Two-electron density-matrix bounds for PF₂⁻, (10e, 7o)

The model geometry is C2v, with these bond lengths in Å: each P–F 1.71. Angle: F1–P–F2 97°. H is the Coulomb Hamiltonian of 10 electrons in the 7 natural orbitals of a ¹A₁ CASSCF/cc-pVTZ solution, with 12 inner orbitals (5 a₁, 1 a₂, 3 b₁, 3 b₂) kept full. This finite model is defined by its integrals in double precision, and its lower bounds say nothing about the continuum.

Orbitals (C2v labels; main atomic weights):
1 (a₁): mixed; P 3s 62%, F 2p 21%
2 (a₁): nonbonding; F 2p 78%, P 3s 19%
3 (b₂): nonbonding; F 2p 97%
4 (a₁): σ(P–F); F 2p 72%, P 3p 22%
5 (b₂): σ(P–F); F 2p 81%, P 3p 12%
6 (a₁): σ*(P–F); P 3p 51%, F 2p 17%, non-valence 18%
7 (b₂): σ*(P–F); P 3p 57%, F 2p 12%, non-valence 27%

The determinant Φ with occupations |2222200⟩ lies at −539.7183 hartree. E is H's lowest singlet eigenvalue, in millihartree (mEh) from there, and −E will be called the correlation energy. How closely does each positivity condition bound E, and what does it forbid?

Energy bounds are rounded outwards (lower ones down, upper ones up). The gaps and percentages that follow come from the printed numbers, and are rounded down where marked ≥.

⟨H⟩ is linear in the one- and two-electron density matrices (the moments), so its minimum under conditions that every state obeys is a lower bound, here certified in interval arithmetic. The minimizing moments are called the optimum. With annihilators a, occupations n = a†a and their total N, ⟨B†B⟩ ≥ 0 for any linear combination B of monomials aa (D), a†a† (Q) or a†a (G). For aaa (T1) or a†aa (T2), the three-electron terms cancel in ⟨B†B + BB†⟩ ≥ 0. The moments are spin-invariant, and obey the sum rules ⟨X(N − 10)⟩ = ⟨XS_z⟩ = 0 for X = 1 or a†a. So the 10 electrons form 15 singlet and 30 triplet pairs, and the 4 holes 3 and 3. The 353 distinct moments fill blocks of these sizes.
operators | A₁ | B₂
D, Q, spin 0 | 16 | 12
D, Q, spin 1 | 9 | 12
G, spin 0 | 25 | 24
G, spin 1 | 25 | 24
T1, spin 1/2 | 56 | 56
T1, spin 3/2 | 16 | 19
T2, spin 1/2 | 172 | 171
T2, spin 3/2 | 72 | 75

H couples Φ by V = 189 mEh to a function with occupations |2221111⟩ that lies Δ = 2459 above it, so those two alone reach about Δ/2 − √(V² + Δ²/4) = −14. Full CI (104 ¹A₁ functions) gives a state Ψ with the leading weights |2222200⟩ 0.977, |2221111⟩ 0.0086, |2222020⟩ 0.0032, |2220220⟩ 0.0029, |2222002⟩ 0.0018, |2220202⟩ 0.0016 and occupations 1.999, 1.998, 1.998, 1.981, 1.979, 0.025, 0.020. Ψ proves E ≤ −48.0719 and is numerically exact, so a lower bound's gap to that is its own slack. Among cheaper upper bounds, CISD (36 functions) gives −47.13 and CISDT (76 functions) gives −47.69.

In the ladder, Pauli caps each spin orbital at one electron. An eigenvalue is the least value of a condition's mean square over B with coefficients of norm 1, and the last column has those below −10⁻⁵ of the next two conditions, at each optimum.
conditions | E ≥ | gap | gap over −E | seconds | eigenvalues
D | −12743 | 12694.9281 | 26408% | 0.03 | Q −4.0, G −20
D+Pauli | −8336 | 8287.9281 | 17241% | 0.03 | Q −1.0, G −6.9
DQ | −84.7 | 36.6281 | 76% | 0.05 | G −0.061, T1 −0.029
DG | −59.43 | 11.3581 | 24% | 0.07 | Q −0.023, T1 −0.0095
DQG | −48.868 | 0.7961 | 1.7% | 0.1 | T1 −0.00047, T2 −0.00073
DQG+T1 | −48.679 | 0.6071 | 1.3% | 0.2 | T2 −0.00046
DQG+T2 | −48.0853 | 0.0134 | 0.028% | 1.2 | –
DQG+T1+T2 | −48.0853 | 0.0134 | 0.028% | 1.4 | –

D alone lets orbital 5 [σ(P–F)] hold 4.22 electrons, and Pauli closes 35% of the D gap.

The D+Pauli optimum violates Q, for example on orbital 3 [nonbonding]. For B = a†₃↑a†₃↓, B†B = (1−n₃↑)(1−n₃↓) = 1 − n₃↑ − n₃↓ + n₃↑n₃↓ has the rounded mean 0.000 in Ψ, but −0.965 in that optimum. In all, Q closes 99.6% of the D+Pauli gap. Imposing this inequality alone gains next to nothing.

The DQ optimum violates G, for example on orbitals 4, 5 [σ(P–F)]. Take B₁ = a†₅↑a₄↓ and B₂ = a†₄↑a₅↓.
rounded mean of | Ψ | DQ
B₁†B₁ = n₄↓(1−n₅↑) = n₄↓ − n₄↓n₅↑ | 0.006 | 0.004
B₂†B₂ = (1−n₄↑)n₅↓ = n₅↓ − n₄↑n₅↓ | 0.005 | 0.003
B₁†B₂ = a†₄↓a₅↑a†₄↑a₅↓ = −a†₄↑a†₄↓a₅↓a₅↑ | −0.005 | −0.008
In the last column the cross term's size exceeds the Cauchy–Schwarz limit √(0.004×0.003) = 0.003. For B = B₁ + B₂, ⟨B†B⟩ = 0.004 + 0.003 − 2×0.008 = −0.009, against 0.001 in Ψ. In all, G closes 98% of the DQ gap. Imposing this 2×2 block alone gives E ≥ −82.7, or 5.6% of the gain from G. All of G on these 2 orbitals gives E ≥ −82.1, or 7.3% of that gain.

The DG optimum violates Q, for example on orbitals 2, 3 [nonbonding]. Take B₁ = a†₃↑a†₃↓ and B₂ = a†₂↑a†₂↓.
rounded mean of | Ψ | DG
B₁†B₁ = (1−n₃↑)(1−n₃↓) = 1 − n₃↑ − n₃↓ + n₃↑n₃↓ | 0.000 | 0.003
B₂†B₂ = (1−n₂↑)(1−n₂↓) = 1 − n₂↑ − n₂↓ + n₂↑n₂↓ | 0.000 | 0.003
B₁†B₂ = a₃↓a₃↑a†₂↑a†₂↓ = a†₂↑a†₂↓a₃↓a₃↑ | 0.000 | −0.007
In the last column the cross term's size exceeds the Cauchy–Schwarz limit √(0.003×0.003) = 0.003. For B = B₁ + B₂, ⟨B†B⟩ = 0.003 + 0.003 − 2×0.007 = −0.008, against 0.000 in Ψ. In all, Q closes 93% of the DG gap. Imposing this 2×2 block alone gives E ≥ −59.35, or 0.8% of the gain from Q. All of Q on these 2 orbitals gives E ≥ −59.02, or 3.9% of that gain.

The DQG optimum violates T1, for example on orbitals 1 [mixed], 4, 5 [σ(P–F)] and 6, 7 [σ*(P–F)]. Take B₁ = a₅↑a₄↓a₁↑, B₂ = a₅↓a₄↑a₁↑, B₃ = a₇↓a₆↑a₁↑ and B₄ = a₇↑a₆↓a₁↑ (braces are anticommutators).
rounded mean of | Ψ | DQG
{B₁†, B₁} = n₁↑n₄↓n₅↑ + (1−n₁↑)(1−n₄↓)(1−n₅↑) = 1 − n₁↑ − n₄↓ − n₅↑ + n₁↑n₄↓ + n₁↑n₅↑ + n₄↓n₅↑ | 0.98395 | 0.98372
{B₂†, B₂} = n₁↑n₄↑n₅↓ + (1−n₁↑)(1−n₄↑)(1−n₅↓) | 0.98391 | 0.98362
{B₃†, B₃} = n₁↑n₆↑n₇↓ + (1−n₁↑)(1−n₆↑)(1−n₇↓) | 0.00486 | 0.00477
{B₄†, B₄} = n₁↑n₆↓n₇↑ + (1−n₁↑)(1−n₆↓)(1−n₇↑) | 0.00482 | 0.00467
{B₁†, B₂} = [n₁↑ + (1−n₁↑)]a†₄↓a†₅↑a₅↓a₄↑ = a†₄↓a†₅↑a₅↓a₄↑ | −0.00433 | −0.00424
{B₁†, B₃} = [n₁↑ + (1−n₁↑)]a†₄↓a†₅↑a₇↓a₆↑ = a†₄↓a†₅↑a₇↓a₆↑ | 0.04720 | 0.04866
{B₁†, B₄} = [n₁↑ + (1−n₁↑)]a†₄↓a†₅↑a₇↑a₆↓ = a†₄↓a†₅↑a₇↑a₆↓ | −0.04534 | −0.04340
{B₂†, B₃} = [n₁↑ + (1−n₁↑)]a†₄↑a†₅↓a₇↓a₆↑ = a†₄↑a†₅↓a₇↓a₆↑ | −0.04534 | −0.04340
{B₂†, B₄} = [n₁↑ + (1−n₁↑)]a†₄↑a†₅↓a₇↑a₆↓ = a†₄↑a†₅↓a₇↑a₆↓ | 0.04720 | 0.04866
{B₃†, B₄} = [n₁↑ + (1−n₁↑)]a†₆↑a†₇↓a₇↑a₆↓ = a†₆↑a†₇↓a₇↑a₆↓ | −0.00398 | −0.00357
For B = B₁ − B₂ − 10B₃ + 11B₄, the last column gives ⟨B†B + BB†⟩ = 0.98372 + 0.98362 + 100×0.00477 + 121×0.00467 + 2×0.00424 − 20×0.04866 − 22×0.04340 − 20×0.04340 − 22×0.04866 + 220×0.00357 = −0.06323, against 0.03466 in Ψ. In all, T1 closes 24% of the DQG gap. Imposing this 4×4 block alone gives E ≥ −48.836, or 17% of the gain from T1. All of T1 on these 5 orbitals gives E ≥ −48.831, or 20% of that gain.

The DQG optimum violates T2, for example on orbitals 4, 5 [σ(P–F)] and 6, 7 [σ*(P–F)]. Take B₁ = a†₄↓a₆↑a₅↑, B₂ = a†₅↓a₆↑a₄↑, B₃ = a†₄↓a₇↑a₄↑ and B₄ = a†₆↓a₇↑a₆↑.
rounded mean of | Ψ | DQG
{B₁†, B₁} = (1−n₄↓)n₅↑n₆↑ + n₄↓(1−n₅↑)(1−n₆↑) = n₄↓ − n₄↓n₅↑ − n₄↓n₆↑ + n₅↑n₆↑ | 0.005196 | 0.006237
{B₂†, B₂} = n₄↑(1−n₅↓)n₆↑ + (1−n₄↑)n₅↓(1−n₆↑) | 0.005206 | 0.004598
{B₃†, B₃} = n₄↑(1−n₄↓)n₇↑ + (1−n₄↑)n₄↓(1−n₇↑) | 0.004706 | 0.004388
{B₄†, B₄} = n₆↑(1−n₆↓)n₇↑ + (1−n₆↑)n₆↓(1−n₇↑) | 0.001417 | 0.001310
{B₁†, B₂} = −[n₆↑ + (1−n₆↑)]a†₅↑a†₅↓a₄↓a₄↑ = −a†₅↑a†₅↓a₄↓a₄↑ | −0.004748 | −0.004885
{B₁†, B₃} = [(1−n₄↓) + n₄↓]a†₅↑a†₆↑a₇↑a₄↑ = a†₅↑a†₆↑a₇↑a₄↑ | −0.004640 | −0.004907
{B₁†, B₄} = −[n₆↑ + (1−n₆↑)]a†₅↑a†₆↓a₇↑a₄↓ = −a†₅↑a†₆↓a₇↑a₄↓ | 0.000287 | −0.000122
{B₂†, B₃} = −[n₄↑ + (1−n₄↑)]a†₄↓a†₆↑a₇↑a₅↓ = −a†₄↓a†₆↑a₇↑a₅↓ | 0.004127 | 0.003382
{B₂†, B₄} = −[n₆↑ + (1−n₆↑)]a†₄↑a†₆↓a₇↑a₅↓ = −a†₄↑a†₆↓a₇↑a₅↓ | 0.000641 | 0.001047
{B₃†, B₄} = [n₇↑ + (1−n₇↑)]a†₄↑a†₆↓a₆↑a₄↓ = a†₄↑a†₆↓a₆↑a₄↓ | −0.000246 | 0.000074
For B = 4B₁ + 3B₂ + 2B₃ − 2B₄, the last column gives ⟨B†B + BB†⟩ = 16×0.006237 + 9×0.004598 + 4×0.004388 + 4×0.001310 − 24×0.004885 − 16×0.004907 + 16×0.000122 + 12×0.003382 − 12×0.001047 − 8×0.000074 = −0.002406, against 0.005498 in Ψ. In all, T2 closes 98% of the DQG gap. Imposing this 4×4 block alone gives E ≥ −48.865, or 0.4% of the gain from T2. All of T2 on these 4 orbitals gives E ≥ −48.849, or 2.4% of that gain.

The DQG+T1 optimum violates T2, for example on orbitals 1 [mixed], 3 [nonbonding] and 6, 7 [σ*(P–F)]. Take B₁ = n₁↑a₆↑, B₂ = n₁↓a₆↑, B₃ = a†₇↓a₃↓a₁↑ and B₄ = a†₁↓a₆↓a₁↑, with {B₂†, B₃} = 0.
rounded mean of | Ψ | DQG+T1
{B₁†, B₁} = n₁↑n₆↑ + n₁↑(1−n₆↑) = n₁↑ | 0.999525 | 0.999462
{B₂†, B₂} = n₁↓n₆↑ + n₁↓(1−n₆↑) | 0.999525 | 0.999462
{B₃†, B₃} = n₁↑n₃↓(1−n₇↓) + (1−n₁↑)(1−n₃↓)n₇↓ | 0.989486 | 0.989366
{B₄†, B₄} = n₁↑(1−n₁↓)n₆↓ + (1−n₁↑)n₁↓(1−n₆↓) | 0.000136 | 0.000052
{B₁†, B₂} = n₁↑n₁↓n₆↑ + n₁↑n₁↓(1−n₆↑) = n₁↑n₁↓ | 0.999400 | 0.999355
{B₁†, B₃} = −a†₇↓a₃↓a₁↑a†₁↑a†₆↑a₁↑ = −a†₆↑a†₇↓a₃↓a₁↑ | 0.000283 | 0.001267
{B₁†, B₄} = −a†₁↓a₆↓a₁↑a†₁↑a†₆↑a₁↑ = a†₁↓a†₆↑a₆↓a₁↑ | −0.000012 | 0.000055
{B₂†, B₄} = −a†₁↓a†₆↑a₁↓a†₁↓a₆↓a₁↑ = −a†₁↓a†₆↑a₆↓a₁↑ | 0.000012 | −0.000055
{B₃†, B₄} = [n₁↑ + (1−n₁↑)]a†₁↓a†₃↓a₇↓a₆↓ = a†₁↓a†₃↓a₇↓a₆↓ | −0.003274 | −0.004986
For B = 48B₁ − 48B₂ − B₃ − 108B₄, the last column gives ⟨B†B + BB†⟩ = 2304×0.999462 + 2304×0.999462 + 0.989366 + 11664×0.000052 − 4608×0.999355 − 96×0.001267 − 10368×0.000055 − 10368×0.000055 − 216×0.004986 = −0.250138, against 2.666270 in Ψ. In all, T2 closes 98% of the DQG+T1 gap. Imposing this 4×4 block alone gains next to nothing. All of T2 on these 4 orbitals gives E ≥ −48.669, or 1.7% of the gain from T2.

The optima's moments, here and above, are uncertified. In this selection, n with no arrow counts both spins, and S is an orbital's spin.
rounded mean of | Ψ | DQG+T1+T2 | DQG+T1 | DQG | DQ
n₁ | 1.999 | 1.999 | 1.999 | 1.999 | 1.998
n₂ | 1.998 | 1.998 | 1.998 | 1.998 | 1.983
n₃ | 1.998 | 1.998 | 1.997 | 1.997 | 1.984
n₄ | 1.981 | 1.981 | 1.980 | 1.980 | 1.976
n₅ | 1.979 | 1.979 | 1.979 | 1.979 | 1.975
n₆ | 0.025 | 0.025 | 0.026 | 0.026 | 0.045
n₇ | 0.020 | 0.020 | 0.021 | 0.021 | 0.039
a†₆↑a†₆↓a₅↓a₅↑ | −0.056 | −0.056 | −0.054 | −0.052 | −0.070
a†₆↑a†₆↓a₄↓a₄↑ | −0.054 | −0.054 | −0.058 | −0.060 | −0.069
a†₇↑a†₇↓a₅↓a₅↑ | −0.042 | −0.042 | −0.045 | −0.048 | −0.057
S₄·S₅ | −0.006 | −0.006 | −0.006 | −0.006 | −0.010
S₆·S₇ | −0.006 | −0.006 | −0.006 | −0.005 | −0.001

So −48.0853 ≤ E ≤ −48.0719. CISD provably holds at least 47.13/48.868 ≥ 96.4% of the correlation energy by DQG, and 47.13/48.0853 ≥ 98.0% by DQG+T1+T2.